Onsager's bound for 42 line charges in an anisotropic harmonic trap

42 classical line charges (or point vortices) move in a plane: 30 of kind A (charge q = 1) and 12 of kind B (charge q = 13). A pair at distance r has the energy −qq′ ln r, and the trap gives each particle q(x² + 3y²)/2. Enclose the lowest energy E₀.

Bounds are rounded outwards (lower ones down, upper ones up). Gaps come from the printed bounds.

Onsager's idea is to smear each charge over a disc of radius a. By Newton's theorem that can only lower the repulsions, and it adds the self-energy q²(1/8 − ½ ln a). The result is a charged fluid, whose energy is convex in its density, so it can't lie below the fluid's equilibrium.

The fluid. A uniform ellipse with charge Q = 186 and semi-axes X, Y has the inner field 2Q(x/X, y/Y)/(X + Y). To cancel the trap it needs X(X + Y) = 372 and Y(X + Y) = 124. So (X + Y)² = 496, X = 16.7033 and Y = 5.5678. Its energy is Q²[3/8 − ½ ln((X + Y)/2)] = 34596[3/8 − ¼ ln(124)] = −28717.12.

Smearing also raises a particle's trap energy by (1/2)qa². The two costs are least at a² = (1/2)q, when the disc has the fluid's density, and then total q²(3/8 − ½ ln a). The table uses the unrounded a.
kind | a | cost each | cost in all
A | 0.7071 | 0.54829 | 16.45
B | 2.5495 | −15.70864 | −188.50
Subtracting (−172.05) gives E₀ ≥ −28545.07.

The best of 300 numerical descents gives −28545.07 ≤ E₀ ≤ −28542.48. Smearing adds 257.3 to each of its second moments Σqx², which the table compares with the fluid's.
axis | fluid's edge | farthest particle | fluid's moment | crystal's | smeared crystal's
x | 16.70 | 14.14 | 12974 | 12706 | 12963
y | 5.57 | 5.05 | 1442 | 1188 | 1445

Overlapping discs account for 9.6% of the gap (uncertified, from unrounded values): 13 AA pairs within 1.41, the closest at 1.06 (0.8%); 44 AB pairs within 3.26, the closest at 2.88 (3.1%) and 16 BB pairs within 5.10, the closest at 4.62 (5.7%). The rest is the smeared crystal's energy above the fluid's. Relative to Σq² = 2058, the gap is 0.13%. Other shapes, each at its best size, do no better:
smearing | lower bound | gap
hollow rings | −28645 | 5.0%
Gaussian clouds | −28584.8 | 2.1%
discs of one radius, 2.352 | −28608.8 | 3.2%